A renormalized lower bound for the spin-1 Ising chain with a field along z and a Dzyaloshinskii–Moriya term

Each site n ∈ ℤ has a spin Sₙ of length 1 (ħ = 1), and

H = Σₙ [−SˣₙSˣₙ₊₁ − 2 Sᶻₙ + SᶻₙSˣₙ₊₁ − SˣₙSᶻₙ₊₁].

Bound the ground-state energy per site, e, by consistent marginals that a matrix-product tensor compresses.

Bounds are rounded outwards (lower ones down, upper ones up). Gaps come from the printed numbers.

Take the matrix-product state with A(+) = [[25, 0], [0, 7]], A(0) = [[0, 10], [10, 0]] and A(−) = [[1, −1], [1, 5]]. On the entries 11, 12, 22 of a symmetric M, its transfer map M → ΣAMAᵀ is [[626, −2, 101], [1, 279, −5], [101, 10, 74]], with leading eigenvalue 643.90. Contracting with the left and right fixed points [[0.849, −0.0003], [−0.0003, 0.151]] and [[0.849, 0.0003], [0.0003, 0.151]] (shown rounded) gives ⟨SˣₙSˣₙ₊₁⟩ = 0.1845, ⟨Sᶻₙ⟩ = 0.9402 and ⟨SᶻₙSˣₙ₊₁ − SˣₙSᶻₙ₊₁⟩ = −0.0066, so e ≤ −2.0715. Bond dimension χ = 16 gives e ≤ −2.073030. The best product state found has −2.000000, which puts the correlation energy at about 0.073030. Gaps to −2.073030, in brackets below, are fractions of that.

Minimizing the energy over density matrices of a window whose left and right marginals agree gives e ≥ −2.136 on 2 sites (86%), −2.091 on 3 (25%), −2.0791 on 4 (8.3%) and −2.0754 on 5 (3.2%), the last in 6 s.

Beyond four sites, keep only ω = (1⊗W⊗1)ρ(1⊗W⊗1)ᵀ, of side 9χ², where W sends the inner spins to the product of their matrices: ++ → [[625, 0], [0, 49]], +0 → [[0, 250], [70, 0]], +− → [[25, −25], [7, 35]], 0+ → [[0, 70], [250, 0]], 00 → [[100, 0], [0, 100]], 0− → [[10, 50], [10, −10]], −+ → [[25, −7], [25, 35]], −0 → [[−10, 10], [50, 10]], −− → [[0, −6], [6, 24]], and so on. If R and L multiply in one more spin's matrix on the right and on the left, the next length's ω′ ⪰ 0 has tr_right ω′ = (1⊗R)ω(1⊗R)ᵀ and tr_left ω′ = (L⊗1)ω(L⊗1)ᵀ. The true state meets all these conditions whatever the tensor, so each entry below is a lower bound on e. A column ends when it stalls, closes the gap or grows costly.

sites | side of ρ | the tensor above | a χ = 3 tensor with energy −2.07292
6 | 729 | −2.07400 (1.3%), 0.2 s | −2.07400 (1.3%), 2 s
8 | 6561 | −2.07324 (0.29%), 0.3 s | −2.07324 (0.29%), 3 s
12 | 3¹² | −2.073080 (0.068%), 0.6 s | −2.073073 (0.059%), 7 s
16 | 3¹⁶ | −2.073074 (0.060%), 0.9 s | −2.073069 (0.053%), 12 s
24 | 3²⁴ | −2.073074 (0.060%), 1 s | −2.073068 (0.052%), 22 s

Compression leaves a gap of 0.000038 at best in this table, 62 times smaller than the 0.002370 of five full sites. A random χ = 2 tensor gives −2.07411 (1.5%) on 12 sites. Altogether −2.073068 ≤ e ≤ −2.073030. The lower bound comes from the table's entry for 24 sites and χ = 3, and the upper from the state with χ = 16, by separate certificates that are not printed.

uncertified mean | optimum on 24 sites, χ = 3 | a trial state of large χ
SˣₙSˣₙ₊₁ | 0.1651 | 0.1649
Sᶻₙ | 0.9505 | 0.9506
SᶻₙSˣₙ₊₁ − SˣₙSᶻₙ₊₁ | −0.0070 | −0.0069